An electron in an island with two mirror planes and 7 facets

In nm, the crystal is cut out by z ≥ 0, y ≤ 4, x + z ≤ 7 and y + z ≤ 7, with their images under sign changes of x and y. Bound the lowest eigenvalue λ of the continuum −∇² with hard walls, and the confinement energy 38.1λ/m meV for an effective mass of m = 0.04 electron masses.

Bounds are rounded outwards (lower ones down, upper ones up). Gaps, percentages and energies in meV come from the printed bounds.

facet | copies | corners | area | distance from (0, 0, 3) | copies×area/distance
z = 0 | 1 | (−7, −4, 0), (7, −4, 0), (7, 4, 0), (−7, 4, 0) | 112 | 3 | 112/3
y = 4 | 2 | (−7, 4, 0), (−4, 4, 3), (4, 4, 3), (7, 4, 0) | 33 | 4 | 33/2
x + z = 7 | 2 | (7, −4, 0), (7, 4, 0), (4, 4, 3), (0, 0, 7), (4, −4, 3) | 40√2 | 2√2 | 40
y + z = 7 | 2 | (−4, 4, 3), (0, 0, 7), (4, 4, 3) | 16√2 | 2√2 | 16

The volume is 112 + 88 + 320/3 + 128/3 = 1048/3, and a ball of that volume has a lower level (Faber–Krahn), so λ ≥ 0.5170. A trial state that is constant on scaled copies of the surface gives λ ≤ π²Σ(area/distance)/(3×volume) ≈ π²×109.83/(3×349.33), at most 1.035.

The section at height z has the area S = 112 − 16z for 0 ≤ z ≤ 3 and 196 − 56z + 4z² for 3 ≤ z ≤ 7. By Faber–Krahn in the plane it costs at least V = (2.4048255…)²π/S, so the lowest level of −f″ + Vf is a lower bound. With each slab's least V, integrate −f″ + Vf = 0.586f downwards from f(7) = 0:

down to z | largest S | V ≥ | −f′/f
6.8 | 0.1600 | 113 | 10.9
6.4 | 1.440 | 12.6 | 3.70
6 | 4.000 | 4.54 | 2.25
5.6 | 7.840 | 2.31 | 1.58
5.2 | 12.96 | 1.40 | 1.18
4.8 | 19.36 | 0.938 | 0.900
4.4 | 27.04 | 0.671 | 0.687
4 | 36.00 | 0.504 | 0.513
3.6 | 46.24 | 0.392 | 0.360
3.2 | 57.76 | 0.314 | 0.218
2.8 | 67.20 | 0.270 | 0.082
2.4 | 73.60 | 0.246 | −0.055
2 | 80.00 | 0.227 | −0.206
1.6 | 86.40 | 0.210 | −0.392
1.2 | 92.80 | 0.195 | −0.658
0.8 | 99.20 | 0.183 | −1.12
0.4 | 105.6 | 0.172 | −2.40
0 | 112.0 | 0.162 | −134

With no node, λ ≥ 0.586. Among states even under x → −x and y → −y, Liu's Crouzeix–Raviart bound (12104 faces) puts the first two levels above 0.650 and 1.29. Given the second, Lehmann–Goerisch turns each Ritz upper bound into a lower one, here with polynomials on 52 tetrahedra:

degree | functions | lower | upper | gap/upper | time
2 | 61 | 0.690 | 0.742 | 7.0% | 10 ms
3 | 214 | 0.7167 | 0.7187 | 0.28% | 20 ms
4 | 518 | 0.71771 | 0.71789 | 0.025% | 50 ms
6 | 1787 | 0.717807 | 0.717826 | 0.0026% | 0.3 s

With 0.717807 ≤ λ ≤ 0.717826, the energy is 683.711 to 683.730 meV, of which Faber–Krahn proves 72% and the slices 82%. The lowest level that is odd under x → −x lies in [1.17972, 1.18052], by the same method, so it is 439.95 to 440.74 meV higher. The lowest level that is odd under y → −y lies in [1.2645, 1.2662], by the same method, so it is 520.7 to 522.4 meV higher.